An image state outside a metal in a pressing field

The image charge is 1, and its plane lies β = 0.5 behind the wall, so v = 0.25/(z + 0.5). In atomic units H = −½ d²/dz² + V on the continuum z > 0, with a hard wall at 0 and V = −v + 0.002z. Enclose E, the lowest level.

Bounds are rounded outwards (lower ones down, upper ones up), and coefficients so as to lower each tangent and raise the parabola; even an exact value may get a small safety margin. Gaps and percentages come from the printed numbers.

Near 0, v ≈ 0.5 − z, and far out v ≈ 0.25/z − 0.125/z². Since V ≥ −0.25/z, the Coulomb level with no nodes, n = 1, gives E ≥ −0.25²/(2·1²) = −1/32. V is convex in 1/z, so it lies above its tangent at z = 4.3, 0.01177 − 0.2377/z. Hence E ≥ 0.01177 − 0.2377²/(2·1²) ≥ −0.01649. V is concave in z², so it lies below the parabola −0.04188 + 0.0004604z² that touches at z = 7. Its frequency is ω = √0.0009208, so E ≤ −0.04188 + 1.5ω ≤ 0.00364.

The positive function ψ = z (z + 6.1)^(1.342) exp(−0.35z) has
  Hψ/ψ = V − 0.06125 + 0.13/z + 0.6897/(z + 6.1) − 0.229482/(z + 6.1)².
Interval arithmetic shows that this exceeds −0.0109 everywhere, so by Barta's theorem E does too.
Some values, each from the unrounded v:
z | z·v | V | tangent | parabola | Hψ/ψ
0.2 | 0.0714 | −0.357 | −1.18 | −0.0419 | 0.336
0.6 | 0.136 | −0.226 | −0.384 | −0.0417 | 0.0272
2 | 0.200 | −0.0960 | −0.107 | −0.0400 | −0.0106
3 | 0.214 | −0.0654 | −0.0675 | −0.0377 | −0.0103
5 | 0.227 | −0.0355 | −0.0358 | −0.0304 | −0.0104
6 | 0.231 | −0.0265 | −0.0278 | −0.0253 | −0.0106
9 | 0.237 | −0.00832 | −0.0146 | −0.00459 | −0.0105
20 | 0.244 | 0.0278 | −1.15e-4 | 0.142 | −8.57e-4
30 | 0.246 | 0.0518 | 0.00385 | 0.372 | 0.0138

Temple's E ≥ ⟨H⟩ − variance/(ρ − ⟨H⟩) needs a floor ρ under all but one level. The tangent at z = 9.5, with n = 2, gives 0.03674 − 0.4062²/(2·2²) ≥ 0.01611. That is used as ρ. The trial φ = z (1 + 0.37z)exp(−0.37z) has Hφ = z (0.20535 − 0.0253265z)exp(−0.37z) + Vφ, so ⟨H⟩ ≈ 0.02934 − 0.05065 + 0.01158 = −0.00973, the first term being kinetic, with variance 4.33e-5. Subtracting 4.33e-5/0.0258 gives E ≥ −0.0115.

Lehmann's and Ritz's bounds from z (1 + αz)exp(−αz), with a geometric sequence of α chosen afresh in each row. The moments (uncertified) are Ritz's, and the variance is that of the mixture with the highest Temple bound. Gaps are relative to the last ⟨v⟩.
functions | first α | ratio | ⟨z⟩ | ⟨v⟩ | variance | lower | upper | gap/⟨v⟩ | seconds, given the α
1 | 0.37 | – | 5.79 | 0.0506 | 4.3e-5 | −0.0115 | −0.0097 | 0.037 | 0.01
2 | 0.33 | 3 | 6.32 | 0.0478 | 5.7e-6 | −0.00997 | −0.00975 | 0.0045 | 0.01
3 | 0.33 | 2 | 6.18 | 0.0488 | 3.0e-6 | −0.009903 | −0.009803 | 0.0020 | 0.02
5 | 0.4 | 1.3 | 6.03 | 0.0493 | 2.0e-7 | −0.0098624 | −0.0098545 | 1.6e-4 | 0.02
8 | 0.3 | 1.3 | 6.03 | 0.0493 | 8.4e-9 | −0.00985516 | −0.00985483 | 6.7e-6 | 0.03
12 | 0.2 | 1.3 | 6.03 | 0.0493 | 5.0e-10 | −0.009854864 | −0.009854845 | 3.9e-7 | 0.04

So −0.009854864 ≤ E ≤ −0.009854845. Half of the variance comes from z < 0.70 with one function, and from z < 27 with 12. Relative to ⟨v⟩, the earlier lower bounds fall short of the best upper one by 43% (Coulomb), 13% (tangent) and 2.1% (Barta).

Some low levels:
level | tangent | parabola | lower | upper
1 | −0.01649 | 0.00364 | −0.009855 | −0.009854
2 | 0.01611 | 0.04078 | 0.028373 | 0.028374
3 | 0.03369 | 0.06396 | 0.051644 | 0.051647
4 | 0.04717 | 0.08298 | 0.070386 | 0.070400